A sum of squares for eight Majorana fermions with six couplings

The γᵢ are Hermitian, with γᵢγⱼ + γⱼγᵢ = 2δᵢⱼ, and act on 16 states, of both fermion parities. A string is a Hermitian product such as iγ₁γ₂, and squares to 1. Enclose the lowest eigenvalue E₀ of
  (a) H = iγ₃γ₈ + 2γ₁γ₄γ₆γ₈ + 2γ₂γ₃γ₆γ₇ − 2γ₂γ₅γ₆γ₈ − γ₃γ₄γ₅γ₇ − γ₃γ₆γ₇γ₈
  (b) H = 2iγ₃γ₈ − 2γ₁γ₄γ₆γ₈ − 2γ₂γ₃γ₆γ₇ + γ₂γ₅γ₆γ₈ + γ₃γ₄γ₅γ₇ − γ₃γ₆γ₇γ₈
  (c) H = −3iγ₃γ₈ + 3γ₁γ₄γ₆γ₈ + 3γ₂γ₃γ₆γ₇ + γ₂γ₅γ₆γ₈ − 2γ₃γ₄γ₅γ₇ − 3γ₃γ₆γ₇γ₈

Bounds are rounded outwards (lower ones down, upper ones up). Unless stated otherwise, percentages come from the rounded numbers as printed.

(a) Giving each term its own lowest eigenvalue, E₀ ≥ −9. The aim is to write the energy as a constant plus squares A†A, whose means cannot be negative. Take
  A₁ = 4 − 2γ₃γ₆γ₇γ₈ + 2γ₁γ₂γ₄γ₅ + γ₂γ₄γ₅γ₆ + 2γ₃γ₅γ₇γ₈
    A₁² = 29 − 16γ₃γ₆γ₇γ₈ + 16γ₁γ₂γ₄γ₅ + 8γ₂γ₄γ₅γ₆ + 16γ₃γ₅γ₇γ₈ − 8γ₁γ₂γ₃γ₄γ₅γ₆γ₇γ₈
  A₂ = 1 + 5iγ₃γ₈ + 2iγ₁γ₃γ₄γ₆ − 2iγ₂γ₃γ₅γ₆ − iγ₄γ₅γ₇γ₈ − 2iγ₂γ₆γ₇γ₈
    A₂†A₂ = 39 + 10iγ₃γ₈ + 20γ₁γ₄γ₆γ₈ − 20γ₂γ₅γ₆γ₈ − 10γ₃γ₄γ₅γ₇ + 20γ₂γ₃γ₆γ₇ − 8γ₁γ₂γ₄γ₅ − 8γ₃γ₅γ₇γ₈ − 4γ₂γ₄γ₅γ₆
Let W = A₁² + 2A₂†A₂, and compare it with the energy term by term:
operator | coefficient in W | in 20H
iγ₃γ₈ | 2·10 = 20 | 20
γ₁γ₄γ₆γ₈ | 2·20 = 40 | 40
γ₂γ₃γ₆γ₇ | 2·20 = 40 | 40
γ₂γ₅γ₆γ₈ | 2·(−20) = −40 | −40
γ₃γ₄γ₅γ₇ | 2·(−10) = −20 | −20
γ₃γ₆γ₇γ₈ | −16 | −20
γ₁γ₂γ₄γ₅ | 16 + 2·(−8) = 0 | 0
γ₂γ₄γ₅γ₆ | 8 + 2·(−4) = 0 | 0
γ₃γ₅γ₇γ₈ | 16 + 2·(−8) = 0 | 0
γ₁γ₂γ₃γ₄γ₅γ₆γ₇γ₈ | −8 | 0
1 | 29 + 2·39 = 107 | 0
So 20H = W − 107 − 4γ₃γ₆γ₇γ₈ + 8γ₁γ₂γ₃γ₄γ₅γ₆γ₇γ₈. As ⟨W⟩ ≥ 0 and no string's mean exceeds 1 in size, E₀ ≥ (−107 − 4 − 8)/20 = −5.95.

For an upper bound, start from the uniform mixture with γ₁γ₄γ₆γ₈ = −1, γ₂γ₅γ₆γ₈ = γ₃γ₆γ₇γ₈ = 1. With c = cos θ and s = sin θ, U = exp(iθG/2) has U†PU = cP + i·sPG if P anticommutes with G. Apply U in turn for
  G = iγ₂γ₈, c₁ = 4/5, s₁ = −3/5
  G = iγ₂γ₃γ₄γ₆γ₇γ₈, c₂ = 24/25, s₂ = −7/25
  G = γ₂γ₃γ₅γ₆, c₃ = 40/41, s₃ = −9/41
Only products of the fixed strings have nonzero means in the starting state, so ⟨iγ₃γ₈⟩ = c₂s₃ = −216/1025, ⟨γ₁γ₄γ₆γ₈⟩ = −c₁c₂c₃ = −768/1025, ⟨γ₂γ₃γ₆γ₇⟩ = s₁c₃ = −24/41, ⟨γ₂γ₅γ₆γ₈⟩ = c₂c₃ = 192/205, ⟨γ₃γ₄γ₅γ₇⟩ = −s₂ = 7/25, ⟨γ₃γ₆γ₇γ₈⟩ = c₁ = 4/5. This gives ⟨H⟩ = −216/1025 + 2·(−768/1025) + 2·(−24/41) − 2·(192/205) − 7/25 − 4/5 = −5979/1025 ≤ −5.8331.

Hence −5.95 ≤ E₀ ≤ −5.8331, a gap of 2.0% of the trial energy's depth below the spectrum's mean (at 0). Numerically (uncertified) E₀ ≈ −5.8541, so the lower bound has 82% of the slack. Of the unrounded lower bound's slack in the ground state, in shares rounded to add up, the squares in turn hold 29%, 34%, and the leftover terms 37%.

(b) Term by term, E₀ ≥ −9. Take
  A₁ = 4 + 2γ₂γ₅γ₆γ₈ + 2γ₃γ₄γ₅γ₇ − iγ₆γ₇ + γ₁γ₃γ₄γ₇
    A₁² = 26 + 16γ₂γ₅γ₆γ₈ + 16γ₃γ₄γ₅γ₇ − 8iγ₆γ₇ + 8γ₁γ₃γ₄γ₇ − 4γ₁γ₂γ₃γ₄γ₅γ₆γ₇γ₈
  A₂ = 2 + 4iγ₃γ₈ + iγ₆γ₇ − 2iγ₁γ₃γ₄γ₆ + 2iγ₂γ₆γ₇γ₈
    A₂†A₂ = 29 + 16iγ₃γ₈ + 4iγ₆γ₇ − 8γ₃γ₆γ₇γ₈ − 16γ₁γ₄γ₆γ₈ − 16γ₂γ₃γ₆γ₇ − 4γ₁γ₃γ₄γ₇
Let W = A₁² + 2A₂†A₂:
operator | in W | in 16H
iγ₃γ₈ | 2·16 = 32 | 32
γ₁γ₄γ₆γ₈ | 2·(−16) = −32 | −32
γ₂γ₃γ₆γ₇ | 2·(−16) = −32 | −32
γ₂γ₅γ₆γ₈ | 16 | 16
γ₃γ₄γ₅γ₇ | 16 | 16
γ₃γ₆γ₇γ₈ | 2·(−8) = −16 | −16
iγ₆γ₇ | −8 + 2·4 = 0 | 0
γ₁γ₃γ₄γ₇ | 8 + 2·(−4) = 0 | 0
γ₁γ₂γ₃γ₄γ₅γ₆γ₇γ₈ | −4 | 0
1 | 26 + 2·29 = 84 | 0
So 16H = W − 84 + 4γ₁γ₂γ₃γ₄γ₅γ₆γ₇γ₈. Thus E₀ ≥ (−84 − 4)/16 = −11/2 = −5.5.

For an upper bound, start from the uniform mixture with γ₁γ₄γ₆γ₈ = γ₃γ₆γ₇γ₈ = 1, γ₂γ₅γ₆γ₈ = −1. Apply U in turn for
  G = iγ₂γ₈, c₁ = 4/5, s₁ = 3/5
  G = γ₂γ₃γ₅γ₆, c₂ = 15/17, s₂ = 8/17
  G = iγ₂γ₃γ₄γ₆γ₇γ₈, c₃ = 12/13, s₃ = −5/13
Then ⟨iγ₃γ₈⟩ = −s₂ = −8/17, ⟨γ₁γ₄γ₆γ₈⟩ = c₁c₂c₃ = 144/221, ⟨γ₂γ₃γ₆γ₇⟩ = s₁c₂ = 9/17, ⟨γ₂γ₅γ₆γ₈⟩ = −c₂c₃ = −180/221, ⟨γ₃γ₄γ₅γ₇⟩ = c₂s₃ = −75/221, ⟨γ₃γ₆γ₇γ₈⟩ = c₁ = 4/5. This gives ⟨H⟩ = 2·(−8/17) − 2·(144/221) − 2·(9/17) − 180/221 − 75/221 − 4/5 = −5809/1105 ≤ −5.2570.

Hence −5.5 ≤ E₀ ≤ −5.2570, a gap of 4.6% of the trial energy's depth below the spectrum's mean (at 0). Numerically E₀ ≈ −5.3055, so the lower bound has 80% of the slack. The squares hold 55%, 45%, and the leftover terms 0%.

(c) Term by term, E₀ ≥ −15. Take
  A₁ = 10 + 3γ₂γ₃γ₆γ₇ − 9γ₃γ₆γ₇γ₈ − γ₁γ₂γ₄γ₅ + 2γ₂γ₄γ₅γ₆ − γ₃γ₅γ₇γ₈
    A₁² = 196 + 60γ₂γ₃γ₆γ₇ − 180γ₃γ₆γ₇γ₈ − 20γ₁γ₂γ₄γ₅ + 40γ₂γ₄γ₅γ₆ − 20γ₃γ₅γ₇γ₈ + 12γ₃γ₄γ₅γ₇ − 6γ₂γ₅γ₆γ₈ + 18γ₁γ₂γ₃γ₄γ₅γ₆γ₇γ₈
  A₂ = 2 − 6γ₃γ₄γ₅γ₇ − 3iγ₄γ₅γ₇γ₈ − 2γ₂γ₄γ₅γ₆ − γ₂γ₃γ₄γ₆γ₇γ₈ + 3γ₁γ₃γ₅γ₆γ₇γ₈
    A₂†A₂ = 63 − 24γ₃γ₄γ₅γ₇ − 8γ₂γ₄γ₅γ₆ − 36iγ₃γ₈ + 24γ₂γ₃γ₆γ₇ + 12γ₂γ₅γ₆γ₈ + 36γ₁γ₄γ₆γ₈ + 4γ₃γ₅γ₇γ₈ + 6γ₁γ₂γ₄γ₅
Let W = A₁² + 5A₂†A₂:
operator | in W | in 60H
iγ₃γ₈ | 5·(−36) = −180 | −180
γ₁γ₄γ₆γ₈ | 5·36 = 180 | 180
γ₂γ₃γ₆γ₇ | 60 + 5·24 = 180 | 180
γ₂γ₅γ₆γ₈ | −6 + 5·12 = 54 | 60
γ₃γ₄γ₅γ₇ | 12 + 5·(−24) = −108 | −120
γ₃γ₆γ₇γ₈ | −180 | −180
γ₁γ₂γ₄γ₅ | −20 + 5·6 = 10 | 0
γ₂γ₄γ₅γ₆ | 40 + 5·(−8) = 0 | 0
γ₃γ₅γ₇γ₈ | −20 + 5·4 = 0 | 0
γ₁γ₂γ₃γ₄γ₅γ₆γ₇γ₈ | 18 | 0
1 | 196 + 5·63 = 511 | 0
So 60H = W − 511 + 6γ₂γ₅γ₆γ₈ − 12γ₃γ₄γ₅γ₇ − 10γ₁γ₂γ₄γ₅ − 18γ₁γ₂γ₃γ₄γ₅γ₆γ₇γ₈. Thus E₀ ≥ (−511 − 6 − 12 − 10 − 18)/60 = −557/60 ≥ −9.2834.

For an upper bound, start from the uniform mixture with γ₁γ₄γ₆γ₈ = γ₂γ₅γ₆γ₈ = −1, γ₃γ₆γ₇γ₈ = 1. Apply U in turn for
  G = γ₂γ₃γ₅γ₆, c₁ = 4/5, s₁ = −3/5
  G = iγ₂γ₈, c₂ = 12/13, s₂ = −5/13
  G = iγ₂γ₃γ₄γ₆γ₇γ₈, c₃ = 15/17, s₃ = 8/17
Then ⟨iγ₃γ₈⟩ = −s₁c₂ = 36/65, ⟨γ₁γ₄γ₆γ₈⟩ = −c₁c₂c₃ = −144/221, ⟨γ₂γ₃γ₆γ₇⟩ = s₂ = −5/13, ⟨γ₂γ₅γ₆γ₈⟩ = −c₁c₃ = −12/17, ⟨γ₃γ₄γ₅γ₇⟩ = c₁s₃ = 32/85, ⟨γ₃γ₆γ₇γ₈⟩ = c₂ = 12/13. This gives ⟨H⟩ = −3·(36/65) + 3·(−144/221) + 3·(−5/13) − 12/17 − 2·(32/85) − 3·(12/13) = −9943/1105 ≤ −8.9981.

Hence −9.2834 ≤ E₀ ≤ −8.9981, a gap of 3.2% of the trial energy's depth below the spectrum's mean (at 0). Numerically E₀ ≈ −9.0660, so the lower bound has 76% of the slack. The squares hold 12%, 15%, and the leftover terms 73%.